Exact dimer ground states of a spin-(½, ½, 3/2, 3/2) chain with two dimers per cell

Each cell n ∈ ℤ has spins aₙ, bₙ, cₙ and dₙ of lengths ½, ½, 3/2 and 3/2 (ħ = 1), in that order. With Tₙ = aₙ + bₙ and Uₙ = cₙ + dₙ,

H = D + λV, D = Σₙ [0.5 Tₙ² + 0.5 Uₙ²], V = Σₙ [dₙ·Tₙ₊₁ + 2 dₙ·Tₙ + dₙ·Uₙ₊₁ + bₙ·Uₙ].

Singlets on these dimers have energy 0. Bracket the range −λ₋ ≤ λ ≤ λ₊ in which no state is lower.

Bounds are rounded outwards (lower ones down, upper ones up), but values after ≈ are rounded to the nearest. Percentages come from the printed bounds.

If C is a spin, or a sum of spins, outside a dimer of total spin T, and has length at most ℓ, then −r T²/2 ≤ C·T ≤ ℓ T²/2, with r = 1 for ℓ = ½ and ℓ + 1 otherwise, the triplet being the worst case. H ≥ 0 as long as each dimer's term in D pays for its terms in λV.

For λ > 0, the terms of V, grouped by dimer, obey (dₙ₋₁ + dₙ)·Tₙ + dₙ·Tₙ ≥ −(4 + 5/2) Tₙ²/2 and (dₙ₋₁ + bₙ)·Uₙ ≥ −3 Uₙ²/2, so λ₊ ≥ 2/13. H is also the sum of the translates of

0.5 T₂² + 0.5 U₂² + λ[d₁·T₂ + 2 d₂·T₂ + d₁·U₂ + b₂·U₂],

which on d₁…d₂ first turns negative at |λ| = 0.2158 for total spin ½, 0.2822 for 3/2, 0.5145 for 5/2 and 1.6653 for 7/2 (and no sooner for any other), so λ₊ ≥ 0.215.

Any state with ⟨λV⟩ < 0 wins once |λ| > ⟨D⟩/|⟨V⟩|. Trial states that gained little or nothing are left out. As a product state that repeats every cell, couple b₁ + c₁ (spin 2) with d₁ to total spin ½, pointing up, so that ⟨b₁·d₁⟩ = −9/8, ⟨c₁·d₁⟩ = −27/8, ⟨bᶻ₁⟩ = 1/4, ⟨cᶻ₁⟩ = 3/4 and ⟨dᶻ₁⟩ = −1/2; point a₁ up. Per cell this has ⟨D⟩ = 5/4 and ⟨V⟩ = −29/8, so λ₊ ≤ 10/29 ≈ 0.3448. The best state of a finite run, with singlets elsewhere, gives λ₊ ≤ 0.2984 on c₁…d₂ (total spin 1) and 0.2971 on a₁…d₂ (1). Matrix-product states of bond dimension χ give λ₊ ≤ 1.6002/5.6385 ≤ 0.2838 (χ = 4) and 1.5272/5.4822 ≤ 0.2786 (χ = 8). Sharing each term among its copies in a cluster, equally or optimally, gives these lower bounds on λ₊:

best cluster tried of each length | equal shares | optimized | short of 0.2786 by | time
d₁…d₂ | 0.215 | 0.215 | 23% | 0.03 s
c₁…d₂ | 0.227 | 0.236 | 15% | 0.07 s
d₁…b₃ | 0.162 | 0.248 | 11% | 0.08 s
a₁…d₂ | 0.233 | 0.2753 | 1.2% | 0.6 s
a₁…a₃ | 0.233 | 0.2753 | 1.2% | 3 s

So 0.2753 ≤ λ₊ ≤ 0.2786. The lower bound comes from the row a₁…d₂, and the upper from the state with χ = 8, by separate certificates that are not printed.

For λ < 0, the terms of −V, grouped by dimer, obey −(dₙ₋₁ + dₙ)·Tₙ − dₙ·Tₙ ≥ −(3 + 3/2) Tₙ²/2 and −(dₙ₋₁ + bₙ)·Uₙ ≥ −2 Uₙ²/2, so λ₋ ≥ 2/9. H is also the sum of the translates of

0.5 T₂² + 0.5 U₂² + λ[d₁·T₂ + 2 d₂·T₂ + d₁·U₂ + b₂·U₂],

which on d₁…d₂ first turns negative at |λ| = 0.31199 for total spin 5/2, 0.3755 for 7/2, 0.5073 for 9/2 and 0.6667 for 11/2 (and no sooner for any other), so λ₋ ≥ 0.311.

As a product state that repeats every cell, couple a₁ + d₁ (spin 2) with c₁ to total spin ½, pointing up, so that ⟨a₁·c₁⟩ = −9/8, ⟨c₁·d₁⟩ = −27/8, ⟨aᶻ₁⟩ = 1/4, ⟨dᶻ₁⟩ = 3/4 and ⟨cᶻ₁⟩ = −1/2; point b₁ up. Per cell this has ⟨D⟩ = 5/4 and ⟨V⟩ = 25/8, so λ₋ ≤ 2/5. Finite runs give λ₋ ≤ 0.3919 on c₁…d₂ (total spin 1) and 0.3903 on a₁…d₂ (1). Matrix-product states give λ₋ ≤ 1.4693/4.2067 ≤ 0.3493 (χ = 4), 1.3966/4.0669 ≤ 0.3435 (χ = 8) and 1.3978/4.0782 ≤ 0.3428 (χ = 16). Clusters give these lower bounds on λ₋:

best cluster tried of each length | equal shares | optimized | short of 0.3428 by | time
d₁…d₂ | 0.3119 | 0.3119 | 9.0% | 0.02 s
c₁…d₂ | 0.314 | 0.322 | 6.1% | 0.07 s
b₁…d₂ | 0.316 | 0.322 | 6.1% | 0.2 s
a₁…d₂ | 0.294 | 0.3363 | 1.9% | 0.7 s
a₁…a₃ | 0.294 | 0.3363 | 1.9% | 4 s

So 0.3363 ≤ λ₋ ≤ 0.3428. The lower bound comes from the row a₁…d₂, and the upper from the state with χ = 16, by separate certificates that are not printed.